Bounds on the torsion barrier of H₂BOH

H₂BOH has a symmetric H₂B–O unit in the yz plane, with z pointing from B to O, and H′ turned about z by τ from the +y side. The geometries, and the symmetries whose lowest states are wanted, are (each labelled in its own group):
τ | B–H | B–O | O–H′ | ∠HBO | ∠BOH′ | state | configuration
0° | 1.21 Å | 1.35 Å | 0.97 Å | 119° | 113° | ¹A′ in Cs | 5a′² 6a′² 1a″² 7a′²
90° | 1.22 Å | 1.35 Å | 0.96 Å | 120° | 130° | ¹A′ in Cs | 5a′² 1a″² 6a′² 2a″²

At each geometry Ĥ is the Coulomb Hamiltonian of 8 electrons (8 more are frozen) in 9 orbitals: the highest occupied orbitals of restricted Hartree–Fock in cc-pVDZ, and the virtual combinations that complete the STO-3G space by largest overlap. Its rounded integrals define a finite-basis problem, not the continuum one. Bound the energy differences, in mEh, from k Lanczos steps on each Hartree–Fock (HF) determinant. Bounds are rounded outwards. Widths are taken from the printed bounds; other table entries, intermediate steps and diagnostics use unrounded values.

As exceptions, Ritz differences, bounds on differences and percentages based on them come from bounds that are already rounded. The percentage after “at least” is rounded down.

Count each spectrum from its own HF energy (−101.332 Eh at 0°), so that the first Lanczos element is a₁ = 0. Later diagonal elements are a_k, and off-diagonal ones b_k. β is the second level rounded down, proved by an untimed Cholesky factorization of the whole matrix with its lowest state lifted. Percentages are the largest uncertified weights of excitations.
τ | HF energy | states | second level | β | largest part of b₁² | b₁ | a₂ | b₂
0° | 0 | 2744 | 86% 1a″ → 2a″ | 403 | 9.0% 6a′ 1a″ → 2a″ 10a′ | 268.08 | 1729.81 | 577.02
90° | 23.02298 | 2688 | 91% 6a′ → 7a′ | 367 | 12% 5a′ 2a″ → 9a′ 3a″ | 252.54 | 1724.49 | 543.73

The lowest Ritz value U is an upper bound, and Temple's U − σ²/(β − U) a lower one. Lehmann's, the best from the same moments, is the lowest level after adding the diagonal element that makes β an eigenvalue. Take k = 2. At 0°, U = 1729.81/2 − √(1729.81²/4 + 268.08²) ≈ −40.59, with the residual σ = 577.02×40.59/√(268.08² + 40.59²) = 86.38, so Temple gives −40.59 − 86.38²/443.59 ≈ −57.5. Lehmann's extra element is 403 + 577.02²/(1729.81 − 403 + 268.08²/403) = 624.2, which gives −55.5. At 90°, U = 1724.49/2 − √(1724.49²/4 + 252.54²) ≈ −36.22, with the residual σ = 543.73×36.22/√(252.54² + 36.22²) = 77.19, so Temple gives −36.22 − 77.19²/403.22 > −51.1. Lehmann's extra element is 367 + 543.73²/(1724.49 − 367 + 252.54²/367) = 560.1, which gives −49.5.

To enclose the difference between 90° and 0° (uncertified, 28.40), start from that of the HF energies, add a bound on the first one's correlation energy, and subtract the opposite bound on the second's. The correlation energies shown use Lehmann's bound:
k | ms | correlation, 0° | correlation, 90° | Ritz difference (no bound) | Temple | Lehmann | width/difference
1 | 14 | [−178.4, 0] | [−173.8, 0] | 23.0 | [−150.8, 201.5] | [−150.8, 201.5] | 12
2 | 30 | [−55.5, −40.5] | [−49.5, −36.2] | 27.3 | [12.4, 44.4] | [14.0, 42.4] | 1.0
3 | 45 | [−46.2, −43.2] | [−40.8, −38.3] | 27.92 | [24.7, 31.9] | [25.4, 31.0] | 0.20
4 | 61 | [−45.0, −43.8] | [−39.56, −38.74] | 28.08 | [26.72, 30.09] | [27.26, 29.29] | 0.071
6 | 93 | [−44.55, −44.34] | [−39.18, −39.02] | 28.34 | [27.91, 29.04] | [28.18, 28.56] | 0.013
8 | 120 | [−44.509, −44.481] | [−39.134, −39.107] | 28.40 | [28.316, 28.495] | [28.369, 28.425] | 0.0020

Against the uncertified −44.50 and −39.126, the printed upper bounds at k = 4 are off by 0.7 and 0.386, which cancel to 0.314 in their difference. In the enclosure they add, along with Lehmann's 0.5 and 0.434, to 2.02 before its own rounding. The first row to prove that 90° lies above 0° is k = 2. Correlation within this space raises the difference by at least 23%.

τ | largest weights (uncertified) | correlation, k = 8 | above 0° | kJ/mol | CCSD(T), kJ/mol
0° | 97% RHF | [−44.509, −44.481] | 0 | 0 | 0
90° | 97% RHF | [−39.134, −39.107] | [28.369, 28.425] | [74.48, 74.63] | 72.6

No other symmetry of the same spin in this space falls below these bounds. So in this model any path from 0° through the 90° geometry climbs at least 74.48 kJ/mol; other paths are not bounded. The last column, uncertified, correlates the valence electrons in all of cc-pVDZ. It puts 90° 2.6% below the middle of its interval.